How low can the lattice energy of rigid-ion NaVN₂ be, over all crystal structures?

Ions are modelled as classical hard spheres with central point charges: Na⁺ of radius 1 Å, V⁵⁺ of radius 0.45 Å and N³⁻ of radius 1.45 Å. Two ions that don't overlap have the energy Z_i Z_j/r, with r in Å, so the unit is e²/(4πε₀ Å), about 14.4 eV. The radii only define a model, which needn't reproduce a real compound. Bound E₀, the infimum of the Ewald energy per formula unit over all periodic arrangements with the composition NaVN₂, at any density and with any cell.

Bounds are rounded outwards (lower ones down, upper ones up). Gaps come from the printed bounds.

Onsager spreads each charge over its ion's surface. By Newton's theorem no pair energy changes, and the total with the self-energies Z²/(2R) is a nonnegative field energy. So E₀ ≥ −(1/1 + 25/0.45 + 18/1.45)/2 ≈ −(1 + 55.5556 + 12.4138)/2 ≥ −34.5. Shells of like sign may overlap, since that only lowers their repulsion. So the cations' shells can grow by δ if the anions' shrink by δ. The best δ solves 1/(1 + δ)² + 25/(0.45 + δ)² = 18/(1.45 − δ)², and δ = 0.58 gives E₀ ≥ −(1/1.58 + 25/1.03 + 18/0.87)/2 ≈ −(0.6329 + 24.2718 + 20.6897)/2 ≥ −22.80.

The contact distances are Na–Na 2, Na–V 1.45, Na–N 2.45, V–V 0.9, V–N 1.9, N–N 2.9, and the radius ratios are 0.69 and 0.31. Each structure type (or its antitype) below has its free parameters tuned within a range and is shrunk until ions touch. Only the nearest shells are listed.
type | N around Na | N around V | touching, to 0.5% | volume (Å³) | E, at most
chalcopyrite (c/a = 1.5) | 4 at 2.45, 4 at 3.44 | 4 at 1.92, 4 at 3.77 | Na–N | 58.7 | −17.33
α-NaFeO₂ (c/a = 6.15) | 6 at 2.45, 6 at 3.80 | 6 at 2.05, 6 at 3.55 | Na–N, N–N | 43.4 | −16.94
γ-LiFeO₂ (c/a = 1.83) | 4 at 2.45, 2 at 2.54 | 2 at 1.90, 4 at 2.45 | Na–N, V–N, N–N | 52.5 | −16.46
The first is I-42d with a = 5.391 and c/a = 1.5, Na at (0, 0, 0), V at (0, 0, 1/2), N at (0.33, 1/4, 1/8).
The chalcopyrite type lies 5.47 above the better smearing bound. No shells overlap in it, so all of that is field energy.

More generally, replace each pair energy by a smooth h_ij(r) that is no larger beyond contact. If the matrix of Fourier transforms ĥ_ij(k) is positive semidefinite, the sum of h over all pairs and self-pairs is a sum of squares over k, so E₀ ≥ −[h_NaNa(0) + h_VV(0) + 2h_NN(0)]/2. A semidefinite program takes h_ij as a Gaussian-smoothed pair energy plus a polynomial in r² times a Gaussian, and interval arithmetic verifies it. Its dual is the relaxed optimum, a set of neighbour shells (uncertified, and counted only above 0.02 neighbours) that no crystal need have. Gaps are relative to the best lattice energy found.
method | N touching Na | N touching V | h_NaNa(0), h_VV(0), h_NN(0) | lower bound | gap | seconds (per Gaussian width)
ionic radii | – | – | 1.000, 55.556, 6.207 | −34.5 | 99% | –
shifted radii | – | – | 0.633, 24.272, 10.345 | −22.80 | 32% | –
degree 3 | 1.37 | 6.9 | 0.529, 18.251, 10.291 | −19.69 | 14% | 0.6
degree 7 | 1.07 | 6.08 | 0.506, 17.554, 10.003 | −19.04 | 9.9% | 0.8
degree 15 | 1.09 | 6 | 0.506, 17.583, 9.943 | −18.99 | 9.6% | 1.6
degree 23 | 1.09 | 6 | 0.506, 17.584, 9.941 | −18.99 | 9.6% | 3.0
So −18.99 ≤ E₀ ≤ −17.33.

nearest shells | relaxed optimum | chalcopyrite type
Na around Na | 5.51 at 4.28, 1.09 at 6.52 | 4 at 3.37, 4 at 5.39
V around Na | 1.1 at 3.74, 2.47 at 5.94 | 4 at 3.37, 4 at 3.81
N around Na | 1.09 at 2.45, 2.25 at 4.23 | 4 at 2.45, 4 at 3.44
V around V | 11 at 3.21, 3.05 at 3.89 | 4 at 3.37, 4 at 5.39
N around V | 6 at 1.90, 17.8 at 3.66 | 4 at 1.92, 4 at 3.77
N around N | 12.8 at 2.90, 10 at 4.38 | 4 at 3.07, 2 at 3.26
Without the hard cores between like charges, the bound falls to −20.36, and the optimum has N–N pairs at 2.28.